Six spin-½ bosons on Haldane's sphere at 2l = 4 with Gaussian repulsion, total spin 0

N = 6 spin-½ bosons share the 5 orbitals of one Landau level on a sphere, a finite shell with l = 2. That is one flux quantum above the value 2l = (1/2) N of the bosonic integer Hall ν = 2 state. With n_m the number of pairs of angular momentum 2l − m (spin triplets for even m, singlets otherwise), and Haldane's pseudopotentials V_m as coefficients,
H = 0.888 n₀ + 0.805 n₁ + 0.747 n₂ + 0.71 n₃ + 0.692 n₄.
These are the rounded values for exp(−r²/18) in the n = 0 Landau level, with r the chord in magnetic lengths ℓ and radius √2. There is no neutralizing background. Bound the lowest energy E with total spin S = 0.

Bounds are rounded outwards (lower ones down, upper ones up), and the certificate's constant down. Gaps come from the printed numbers.

The 5 numbers n_m ≥ 0 sum to 15, of which S(S + 1)/2 + 3N(N − 2)/8 = 9 are triplets. Spread evenly over the pair states they give 12.110, the mean energy of all 175 states with S = S_z = 0. The best S = 0 vector in 119 occupation states (50 ms) gives E ≤ 11.771. Gaps to the upper bound are given as shares of the 0.339 gained below that mean.

Minimizing ⟨H⟩ over mean n_m, under conditions that every state obeys, bounds E from below. The rank-k density multipole has the square G_k = 6 + 2 Σ R_k(m) n_m ≥ 0, where the 6j symbol in R_k(m) = 5(−1)^m{2 2 4−m; 2 2 k} makes it a polynomial in x = (4 − m)(5 − m)/12 − 1: R₁ = x, R₂ = (12 x² + x − 4)/7. The spin density gives G′_k = 18 + 2 (Σ_triplet − 3 Σ_singlet) R_k n_m ≥ 0.
With G₁ alone, the minimum 11.734 has n₀ = 9/7, n₁ = 6 and n₂ = 54/7, where R₁ ≈ 0.667, 0, −0.500 and G₁ = 0.
With G₁ and G₂ alone, the minimum 11.740 has n₀ = 1.8, n₁ = 6, n₂ = 6 and n₄ = 1.2, where R₂ ≈ 0.286, −0.571, −0.214, 1.000 and G₁ = G₂ = 0.
Each row gives the bound, and the multipole that its minimum violates most (relative to its constant term), both from unrounded n_m.
conditions | E ≥ | gap | worst multipole | time
G_k, k ≤ 1 | 11.734 | 11% | G₂ = −3.4 | <1 ms
G_k, k ≤ 2 | 11.740 | 9.1% | all ≥ 0 | <1 ms
all G_k, G′_k | 11.740 | 9.1% | all ≥ 0 | <1 ms
Onsager's choice, subtracting the potential's own multipole expansion, gives 11.738 (gap 9.7%).

A rounded certificate for the full linear program subtracts
0.0596 G₁ + 0.0019 G₂ + 0.0003 (triplets − 9)
from H, leaving the constant −0.36630 and pair energies ≥ 0.80710. So E ≥ 15·0.80710 − 0.36630 ≥ 11.740. The best trial state's excess of 0.031 over that sits, by unrounded values, in G₁ (66%) and G₂ (30%), with the other 4% in smaller terms.

In all, 11.740 ≤ E ≤ 11.771.

The mean n_m at each optimum, and the structure factor from all the unrounded n_m (uncertified):
m | x | spread evenly | linear program | best trial
0 | 0.67 | 5.40 | 1.80 | 3.28
1 | 0 | 4.20 | 6.00 | 3.72
2 | −0.50 | 3.00 | 6.00 | 5.20
3 | −0.83 | 1.80 | 0 | 2.28
4 | −1.00 | 0.60 | 1.20 | 0.52
G_k/6 for k = 1, …, 4, linear program: 0, 0, 1.07, 1.83.
Best trial: 0.06, 0.79, 1.45, 1.08.

The same conditions, spin by spin:
S | E ≥ | E ≤
0 | 11.740 | 11.771
1 | 11.741 | 11.748
2 | 11.741 | 11.769
3 | 11.748 | 11.749
No spin is excluded for the ground state. A Zeeman term −B S_z forces S = 3 when B > 0.008.